Order of two Bloch levels at Γ in a hexagonal lattice with plane group p31m

A particle in the infinite continuum has H = −∇² + V, with

V = C₁ + 0.6 C₂
C₁ = cos 2x + cos 2y + cos(2x − 2y)
C₂ = sin(3x − 2y) + sin(3x − y) − sin(2x − 3y) − sin(2x + y) − sin(x − 3y) − sin(x + 2y)

The coordinates are the phases bᵢ·r of the cell's reciprocal basis, so ∇² = ∂x² + ∂x∂y + ∂y², with energies in units of ħ²b₁²/2m. Reciprocal vectors G = (h, j) have integer entries, and |G|² = h² + hj + j².

At Bloch vector k = (0, 0), sector A is even under (x, y) → (−x, −x + y) and (y, x). Sector B is even under (−x + y, −x), and odd under (−x, −x + y). Bound their lowest levels, E_A and E_B, and Δ = E_B − E_A.

Bounds are rounded outwards (lower ones down, upper ones up), and each term in a sum's upper bound is rounded up. Percentages, and bounds on Δ for this V, come from the printed numbers.

Term by term V ≥ −(1×3 + 0.6×6) = −6.6, and subdividing the cell proves V ≥ v = −3.55.

Sector A has symmetrized waves of kinetic energy 0, 1, 3, …, of which three are needed.

function | kinetic energy t | mean square
f₁ = 1 | 0 | 1
f₂ = cos 2x + cos 2y + cos(2x − 2y) | 4 | 3/2
f₃ = sin(3x − 2y) + sin(3x − y) − sin(2x − 3y) − sin(2x + y) − sin(x − 3y) − sin(x + 2y) | 7 | 3

C₁f₁ = f₂
C₂f₁ = f₃
Vf₁ = f₂ + 0.6 f₃

So f₁ has energy θ = 0, and squared couplings (after normalization) w₂ = 1²×(3/2) = 1.5 and w₃ = 0.6²×3 = 1.08. Orthogonal to f₁, H ≥ t + v ≥ 1 − 3.55 = −2.55. By the Schur complement, any E below −2.55 with Σ w/(t + v − E) ≤ θ − E is a lower bound. At E = −2.56 the sum is 1.5/3.01 + 1.08/6.01 ≤ 0.499 + 0.180 = 0.679, and θ − E = 2.56, so E_A ≥ −2.56. Temple's inequality gives nothing from f₁, since −2.55, the bound on the sector's second level, doesn't exceed θ. V averages 1 in f₂, so f₁ + u f₂ has energy (3 u + 7.5 u²)/(1 + 1.5 u²), and u = −0.19 gives E_A ≤ −0.28.

Sector B starts at t = 1, 4, 7, …, of which five are needed.

function | t | mean square
g₁ = sin x − sin y − sin(x − y) | 1 | 3/2
g₂ = cos(3x − 2y) − cos(3x − y) − cos(2x − 3y) + cos(2x + y) + cos(x − 3y) − cos(x + 2y) | 7 | 3
g₃ = sin(3x − 2y) − sin(3x − y) + sin(2x − 3y) − sin(2x + y) − sin(x − 3y) + sin(x + 2y) | 7 | 3
g₄ = sin 3x − sin 3y − sin(3x − 3y) | 9 | 3/2
g₅ = cos(4x − 3y) − cos(4x − y) − cos(3x − 4y) + cos(3x + y) + cos(x − 4y) − cos(x + 3y) | 13 | 3

C₁g₁ = −(1/2) g₁ + (1/2) g₃ + (1/2) g₄
C₂g₁ = −(1/2) g₂ + (1/2) g₅
Vg₁ = −0.5 g₁ − 0.3 g₂ + 0.5 g₃ + 0.5 g₄ + 0.3 g₅

Here θ = 1 − 0.5 = 0.5, and w₂ = 0.3²×2 = 0.18, w₃ = 0.5²×2 = 0.5, w₄ = 0.5² = 0.25 and w₅ = 0.3²×2 = 0.18. E must stay below 4 − 3.55 = 0.45. At E = 0.22 the sum is 0.68/3.23 + 0.25/5.23 + 0.18/9.23 ≤ 0.211 + 0.048 + 0.020 = 0.279, and θ − E = 0.28, so E_B ≥ 0.22. Temple fails, as 0.45 ≤ θ. V averages 0 in g₃, so g₁ + u g₃ has energy (0.5 + 2 u + 14 u²)/(1 + 2 u²), and u = −0.076 gives E_B ≤ 0.43.

So far 0.5 ≤ Δ ≤ 2.99, which already puts A lower. Now let P project on a sector's n functions of least kinetic energy, listed above or not. Ritz's upper bound ignores the rest. Schur's lower bound keeps the couplings to them, but lowers V to −3.55 among them. Aronszajn's lowers W = V + 3.55 ≥ 0 to WP(PWP)⁻¹PW, and also bounds the second level, which Temple's inequality needs.

sector | n | Ritz (upper) | Schur | Aronszajn | Temple | (upper − best lower)/splitting | time
A | 1 | 0.00 | −2.56 | −2.56 | no bound | 307% | 3 ms
A | 4 | 0.00 | −1.24 | −0.96 | −4.37 | 115% | 3 ms
A | 10 | −0.453 | −0.465 | −0.465 | −0.590 | 1.4% | 3 ms
A | 22 | −0.462653 | −0.462683 | −0.462683 | −0.463552 | 0.0036% | 4 ms
A | 49 | −0.46267991 | −0.46267993 | −0.46267993 | −0.46268031 | 2.4×10⁻⁶% | 7 ms
B | 1 | 0.50 | 0.22 | 0.24 | no bound | 31% | 3 ms
B | 4 | 0.405 | 0.350 | 0.351 | 0.263 | 6.5% | 3 ms
B | 10 | 0.37106 | 0.37024 | 0.37028 | 0.36550 | 0.094% | 3 ms
B | 22 | 0.37039052 | 0.37038969 | 0.37038970 | 0.37037720 | 9.8×10⁻⁵% | 4 ms

Hence 0.83306961 ≤ Δ ≤ 0.83307045, and A is lower. Among all the levels at this k (uncertified), E_A is band 1 and E_B is band 4.

First-order perturbation theory gives Δ = 0.5. Second order gives 0 − 1.5/4 − 1.08/7 ≈ −0.529 for A, which is provably too low, by about 8.0% of |Δ|. For B it gives 0.5 − 0.68/6 − 0.25/8 − 0.18/12 ≈ 0.340, which is provably too low, by about 3.6% of |Δ|.

With λV in place of V, the two unrounded second-order sums predict Δ ≈ 1 − 0.5 λ + 0.3697 λ².

λ | predicted | certified Δ
−1 | 1.87 | [1.90, 1.91]
0.25 | 0.898 | [0.897, 0.898]
0.5 | 0.842 | [0.836, 0.837]
1 | 0.870 | [0.833, 0.834]
2 | 1.48 | [1.34, 1.35]
4 | 4.92 | [3.61, 3.62]